Bounds on the spin states of a ligand-bridged pair of spin-3/2 ions

The cluster has seven orbitals and eight electrons, with model parameters in eV:
- ions A and B: orbitals d₁, d₂ and d₃ at ε = −10; U = 6, J = 1
- ligand L: orbital p at ε = 0; no interaction
Each atom has Σ εᵢnᵢ + U Σ nᵢ↑nᵢ↓, plus Kanamori's (U − 5J/2)nᵢnⱼ − 2J Sᵢ·Sⱼ + J(c†ᵢ↑c†ᵢ↓cⱼ↓cⱼ↑ + h.c.) for each pair of its orbitals. The hopping −t Σσ (c†ᵢσ cⱼσ + h.c.) has t = 0.6 for A(d₁)–L(p) and B(d₁)–L(p).

E(S) is this finite model's lowest energy with total spin S, measured from −42 eV, the rounded minimum without hopping. Which spin is lowest, and how much of the Hilbert space does a proof need?

Bounds are rounded outwards (lower ones down, upper ones up, after a tiny safety margin that can shift even round values). Unless stated otherwise, differences and percentages come from the printed numbers, and those marked ≤ are rounded up.

Write n(s) for an atom with n electrons and spin s. The atomic multiplets used below are
- A and B: 2(1) at −17; 2(0) at −15; 3(3/2) at −21; 3(1/2) at −18; 4(1) at −17; 4(0) at −15
- L: 0 for any filling

Sort the states of spin S into classes by the multiplet on each atom, merging classes that differ by a symmetry of the bond pattern. If a state's parts have lengths xₖ, then ⟨H⟩ ≥ Σ fₖxₖ² − 2Σ τₖₗxₖxₗ, where fₖ is class k's atomic energy and τₖₗ, for l < k, is the norm of the hopping between two classes. So this comparison matrix's lowest eigenvalue bounds E(S) from below. H also conserves the parity of the electron count in each of {A(d₁), L(p), B(d₁)}, A(d₂), A(d₃), B(d₂) and B(d₃), so each parity sector can have its own matrix, and E(S) is at least the least of their bounds. Numerically a lowest state lies in (even, odd, odd, odd, odd) for S = 0 and 3. There the matrix has nine classes for S = 0 and two classes for S = 3.

class | A L B | f | τ to earlier rows, S = 0 | τ to earlier rows, S = 3 | x² at the bound, S = 0 | true weight
1 | 3(3/2) 2(0) 3(3/2) | 0 | – | – | 0.956 | 0.956
2 | 4(1) 1(1/2) 3(3/2) | 4 | 0.849 to 1 | 0.849 to 1 | 0.043 | 0.043
3 | 3(1/2) 2(0) 3(1/2) | 6 | – | no such state | <10⁻⁵ | <10⁻⁵
4 | 4(1) 1(1/2) 3(1/2) | 7 | 0.849 to 3 | no such state | 0.00001 | 0.00001
5 | 4(1) 0(0) 4(1) | 8 | 0.980 to 2, 0.693 to 4 | no such state | 0.0006 | 0.0006
6 | 4(1) 2(0) 2(1) | 8 | 0.693 to 2, 0.490 to 4 | no such state | 0.0003 | 0.0003
7 | 4(0) 1(1/2) 3(1/2) | 9 | 0.849 to 3 | no such state | <10⁻⁵ | <10⁻⁵
8 | 4(0) 0(0) 4(0) | 12 | 1.20 to 7 | no such state | <10⁻⁵ | <10⁻⁵
9 | 4(0) 2(0) 2(0) | 12 | 0.849 to 7 | no such state | <10⁻⁵ | <10⁻⁵

With their entries unrounded, the matrices' lowest eigenvalues are at least −0.17993 and −0.17256. Next, keep all states below a cut in f. Alone they give an upper bound. Keeping their coupling to the rest, whose own block is replaced by floors from its comparison matrix, gives a lower bound. For S = 0 the cuts keep 1, 7 and 187 of 490 states. The last row is a verified diagonalization, and the others took 2.3 s in all.

method | E(0) | E(1) | E(2) | E(3)
classes by charge alone | ≥ −0.3560 | ≥ −0.3570 | ≥ −0.2736 | ≥ −0.1726
classes by multiplet | ≥ −0.1800 | ≥ −0.1904 | ≥ −0.1904 | ≥ −0.1726
classes by multiplet and parity | ≥ −0.1800 | ≥ −0.1853 | ≥ −0.1853 | ≥ −0.1726
cut at 1 eV | [−0.180, 0.001] | [−0.186, 0.001] | [−0.186, 0.001] | [−0.173, 0.001]
cut at 6 eV | [−0.1800, −0.1725] | [−0.1821, −0.1725] | [−0.1763, −0.1725] | [−0.1726, −0.1725]
cut at 10 eV | [−0.1800, −0.1799] | [−0.1788, −0.1787] | [−0.1763, −0.1762] | [−0.1726, −0.1725]
all states | [−0.17993, −0.17992] | [−0.17871, −0.17870] | [−0.17626, −0.17625] | [−0.17256, −0.17255]

For S = 0 the multiplet bound in the sector shown is tight to 10⁻⁶ eV before rounding. The ground state is a singlet, and the triplet is 1.21 to 1.23 meV higher. Given its upper bound, the rows down to the cut at 10 eV already exclude the other spins shown. Comparing the bounds by multiplet and parity with each other would wrongly favour S = 1. Successive intervals from S = 0 are in the ratio 1 : 2.01 : 3.03, where a Heisenberg coupling gives 1 : 2 : 3 and pure double exchange gives equal ones.

With every hopping scaled, the bound by multiplet and parity and a numerical eigenvector give these brackets.

factor | E(0) | E(1) | E(2) | E(3) | width/|E(0)|
0.25 | [−0.01125, −0.01124] | [−0.01128, −0.01124] | [−0.01128, −0.01123] | [−0.01122, −0.01121] | ≤0.09%
0.5 | [−0.04500, −0.04499] | [−0.04534, −0.04491] | [−0.04534, −0.04475] | [−0.04451, −0.04450] | ≤0.03%
1.5 | [−0.40420, −0.40419] | [−0.431, −0.398] | [−0.431, −0.387] | [−0.37066, −0.37065] | ≤0.01%
2 | [−0.71581, −0.71578] | [−0.798, −0.701] | [−0.794, −0.671] | [−0.62298, −0.62297] | ≤0.01%